Certifying the spin gap of indole in the Hubbard model

The molecule is C₈H₇N, with the SMILES c1ccc2[nH]ccc2c1. Its nine heavy atoms, numbered in that order, have one π orbital each, and the 10 bonds are 1–2–…–9, 1–9 and 4–8. The Hamiltonian is H = −t Σ hᵢⱼ + Σ εᵢnᵢ + U Σ nᵢ↑nᵢ↓, where hᵢⱼ = Σσ (c†ᵢσ cⱼσ + h.c.) hops along a bond. Here t = 1 and U = 1, so energies are in units of t. The site energy εᵢ is −2 on nitrogen 5, and 0 elsewhere.

For 10 π electrons in this finite lattice model, E(S) is the lowest energy with total spin S. Which spin lies lowest, and by how much?

Bounds are rounded outwards (lower ones down, upper ones up). Gaps and percentages come from the rounded numbers.

The Hückel levels are −2.939, −1.890, −1.342, −0.864, −0.600, 0.847, 1.147, 1.483 and 2.157, so 10 free electrons close a shell below a gap of 1.447. Atom by atom, the frontier orbitals are (0.04, −0.38, −0.27, 0.21, 0.20, −0.50, −0.50, 0.20, 0.40) at −0.600 and (0.14, 0.37, −0.45, 0.01, 0.17, −0.48, 0.24, 0.28, −0.49) at 0.847. The table has the first four of the five possible spins.

S | multiplets | free electrons | E(S) ≤ (Lanczos vector)
0 | 5,292 | −15.27 | −12.512
1 | 7,560 | −13.82 | −11.233
2 | 2,700 | −11.81 | −9.521
3 | 315 | −8.99 | −7.214

The trial states suggest Δ = E(1) − E(0) ≈ 1.279, but a positive lower bound on Δ needs a lower bound on E(1) above −12.512. We minimize ⟨H⟩ over moments for which ⟨A†B⟩ is a positive semidefinite matrix, and verify the dual solution in interval arithmetic. The sector enters as ⟨A†Z⟩ = 0 for Z = Σnᵢ − 10 and the total Sᶻ − S and S⁺, which annihilate a multiplet's top state. Rung 0 draws A and B from 1, cᵢσ, nᵢ, nᵢ↑nᵢ↓, cᵢ↑cᵢ↓ and the spins Sᵢ, and each later rung adds a family, all together with adjoints, spin-rotated images and i ↔ j.

rung | added | moments | seconds | E(0) ≥ | E(1) ≥ | Δ ≥ | Δ ≤
0 | – | 270 and 495 | 0.5 | −14.267 | −12.814 | −0.302 | 3.034
1 | nᵢ↓cᵢ↑ on the 9 atoms | 378 and 711 | 0.8 | −12.591 | −11.456 | 1.056 | 1.358
2 | Sᶻᵢcⱼ↑ + S⁻ᵢcⱼ↓ on the 10 bonds | 825 and 1644 | 6.0 | −12.548 | −11.332 | 1.180 | 1.315
3 | c†ᵢσ cⱼσ′ and cᵢσ cⱼσ′ on the 10 bonds | 1297 and 2907 | 25 | −12.546 | −11.329 | 1.183 | 1.313
4 | c†ⱼ↓cᵢ↑cᵢ↓ on the 10 bonds | 1948 and 4261 | 56 | −12.538 | −11.304 | 1.208 | 1.305

Rung 1 is the first to prove Δ > 0, and the last bracket is 7.6% as wide as the expected gap. For the other spins, rung 0 without the condition on S⁺ gives E(S) ≥ −10.805 for all S ≥ 2. So the ground state is a singlet, and these bounds put every other spin at least 1.208 higher. The differences of each rung's two lower bounds, 1.135, 1.216, 1.217 and 1.234 from rung 1 on, are only estimates. At rung 2, a rotation-invariant mixture with only ⟨S²⟩ ≥ 2 has 825 moments and gives E(1) ≥ −12.548, a loss of 1.216. Keeping Sᶻ = 1 but dropping the condition on S⁺ gives −11.333, a loss of 0.001.

Some uncertified moments at rung 4, beside the trial states', are:

moment | S = 0, optimum | S = 0, trial | S = 1, optimum | S = 1, trial
⟨Sᶻ₁⟩ | 0.000 | 0.000 | 0.027 | −0.001
⟨Sᶻ₂⟩ | 0.000 | 0.000 | 0.129 | 0.136
⟨Sᶻ₃⟩ | 0.000 | 0.000 | 0.160 | 0.166
⟨Sᶻ₄⟩ | 0.000 | 0.000 | 0.025 | 0.002
⟨Sᶻ₅⟩ | 0.000 | 0.000 | 0.043 | 0.040
⟨Sᶻ₆⟩ | 0.000 | 0.000 | 0.216 | 0.233
⟨Sᶻ₇⟩ | 0.000 | 0.000 | 0.147 | 0.158
⟨Sᶻ₈⟩ | 0.000 | 0.000 | 0.038 | 0.034
⟨h₁₂⟩ | 1.236 | 1.234 | 1.365 | 1.428
⟨h₁₉⟩ | 1.389 | 1.397 | 1.110 | 1.131
⟨h₂₃⟩ | 1.373 | 1.381 | 0.889 | 0.821
⟨h₃₄⟩ | 1.186 | 1.185 | 1.209 | 1.266
⟨h₄₅⟩ | 0.820 | 0.818 | 0.758 | 0.743
⟨h₄₈⟩ | 1.100 | 1.108 | 1.033 | 1.064
⟨h₅₆⟩ | 0.889 | 0.887 | 0.899 | 0.913
⟨h₆₇⟩ | 1.567 | 1.577 | 0.932 | 0.879
electrons per orbital at −0.864 | 1.979 | 1.987 | 1.880 | 1.954
electrons per orbital at −0.600 | 1.968 | 1.982 | 1.115 | 1.041
electrons per orbital at 0.847 | 0.035 | 0.019 | 0.909 | 0.976
electrons per orbital at 1.147 | 0.021 | 0.014 | 0.089 | 0.028